Lowest energy at 3/2 flux quanta per cell in a hexagonal lattice with plane group p3

A spinless charge in the infinite plane has H = (−i∇ − A)² + V, with

V = 0.05 C₁ + 0.05 C₂ + 0.05 C₃
C₁ = sin x − sin y − sin(x − y)
C₂ = cos(2x − y) + cos(x − 2y) + cos(x + y)
C₃ = sin(2x − y) − sin(x − 2y) − sin(x + y)

The coordinates are the phases bᵢ·r of the cell's reciprocal basis, so ∇² = ∂x² + ∂x∂y + ∂y², with energies in units of ħ²b₁²/2m. Reciprocal vectors G = (h, j) have integer entries, and |G|² = h² + hj + j². Lengths are in units of 1/b₁. The field B = curl A is uniform, and B times the cell's area is 2π × 3/2. Bound the bottom E₀ of the spectrum.

Bounds are rounded outwards (lower ones down, upper ones up) unless marked ≈, and the factors exp(−X/2) and √(1 − exp(−X)) below are rounded up. Percentages come from the printed numbers.

The cell's area is 4π²/√0.75, so B ≈ 0.20674834, and without V the Landau levels are (2n + 1)B. Term by term V ≥ −(0.05×3 + 0.05×3 + 0.05×3) = −0.45, and subdividing the cell proves V ≥ v = −0.215. Hence E₀ ≥ B + v ≥ −0.0083. By the diamagnetic inequality, E₀ is also at least its value with no field, which plane waves put above −0.0060. To mix the two, let K = (−i∇ − A)² ≥ B and write H = 0.9K + (0.1K + V). The bracket is at least the bottom of −0.1∇² + V, which plane waves put above −0.0440. So E₀ ≥ 0.9B − 0.0440 ≥ 0.1420, better than either.

Let P project on the lowest Landau level. It turns a wave exp(iG·r) into exp(−X/2) times a unitary, with X = |G|²/2B. These are the waves of V and V²:

wave | G² | sum of coefficients' sizes ≤ | X | exp(−X/2) ≤
C₁ | 1 | 3 | 2.42 | 0.299
C₂ | 3 | 3 | 7.26 | 0.027
C₃ | 3 | 3 | 7.26 | 0.027
C₄ = cos x + cos y + cos(x − y) | 1 | 3 | 2.42 | 0.299
C₅ = cos 2x + cos 2y + cos(2x − 2y) | 4 | 3 | 9.67 | 0.008
C₆ = sin 2x − sin 2y − sin(2x − 2y) | 4 | 3 | 9.67 | 0.008
C₇ = cos(3x − y) + cos(2x − 3y) + cos(x + 2y) | 7 | 3 | 16.9 | 0.001
C₈ = sin(3x − y) − sin(2x − 3y) − sin(x + 2y) | 7 | 3 | 16.9 | 0.001
C₉ = cos(3x − 2y) + cos(2x + y) + cos(x − 3y) | 7 | 3 | 16.9 | 0.001
C₁₀ = sin(3x − 2y) − sin(2x + y) − sin(x − 3y) | 7 | 3 | 16.9 | 0.001
C₁₁ = cos 3x + cos 3y + cos(3x − 3y) | 9 | 3 | 21.8 | 0.001
C₁₃ = sin(4x − 2y) − sin(2x − 4y) − sin(2x + 2y) | 12 | 3 | 29.0 | 0.001

So ‖PVP‖ ≤ 0.15×0.299 + 0.15×0.027 + 0.15×0.027 = 0.05295. Each wave leaks out of the level with amplitude √(1 − exp(−X)), so the squared coupling to higher levels is at most (0.15×0.955 + 0.15×1 + 0.15×1)² ≤ 0.1965. It's also at most ‖PV²P‖, and
V² = 0.01125 + 0.005 C₁ + 0.0025 C₂ − 0.005 C₃ − 0.0025 C₄ − 0.00125 C₅ − 0.005 C₆ − 0.0025 C₇ + 0.0025 C₈ + 0.0025 C₉ − 0.0025 C₁₀ + 0.005 C₁₁ + 0.0025 C₁₃
makes that at most 0.01125 + 0.015×0.299 + 0.0075×0.027 + 0.015×0.027 + 0.0075×0.299 + 0.00375×0.008 + 0.015×0.008 + 0.0075×0.001 + 0.0075×0.001 + 0.0075×0.001 + 0.0075×0.001 + 0.015×0.001 + 0.0075×0.001 ≤ 0.0188. The two blocks of H are at least B − 0.05295 ≥ 0.15379 and 3B + v ≥ 0.40524. The 2×2 matrix with that diagonal and squared coupling 0.0188 gives E₀ ≥ 0.0934, which is no improvement. From above, the level's Gaussian state damps each wave by exp(−X). Centred at (4/3, 2/3)π, where C₁ ≈ −2.60, C₂ ≈ 3.00 and C₃ ≈ 0, it gives E₀ ≤ 0.1953.

The unitaries for (1, 0) and (0, 1) commute up to exp(±2πi × 2/3), so they reduce to 3×3 clock and shift matrices, times phases exp(iθ₁) and exp(iθ₂). Now let P keep N levels. At each θ, Ritz's method gives an upper bound. Any E < (2N + 1)B + v is a lower one if no eigenvalue falls below it on subtracting [PV²P − (PVP)²]/[(2N + 1)B + v − E] (Schur). The best state's energy is stationary in θ, so a grid of half-spacing δ misses it by at most ½Σ|V(G)|(|h| + |j|)²δ² ≈ 0.928δ², an allowance that the lower bounds include.

N | (2N + 1)B + v | E₀ ≥ | E₀ ≤ | width/(B − E₀) | allowance for θ | time
1 | 0.41 | 0.1483 | 0.1822 | 118% | 0.00035 | 2.0 s
2 | 0.82 | 0.1688 | 0.1816 | 45% | 0.00035 | 2.1 s
4 | 1.65 | 0.1757 | 0.1803 | 16% | 3.9×10⁻⁵ | 3.2 s
8 | 3.30 | 0.1778 | 0.1789 | 3.8% | 4.3×10⁻⁶ | 8.4 s
20 | 8.26 | 0.1780746 | 0.1780795 | 0.017% | 4.3×10⁻⁶ | 15 s

So 0.1780746 ≤ E₀ ≤ 0.1780795, and the lattice lowers the energy by between 0.0286688 and 0.0286738. The lowest level's upper bound alone finds 86% of the proved 0.0286688. At other fields:

flux quanta | B | E₀ | B − E₀
0 | 0 | [−0.0060, −0.0059] | [0.0059, 0.0060]
1 | 0.13783 | [0.1122, 0.1124] | [0.0254, 0.0257]
3/2 | 0.20674834 | [0.1780746, 0.1780795] | [0.0286688, 0.0286738]
4 | 0.55133 | [0.4981, 0.4982] | [0.0531, 0.0533]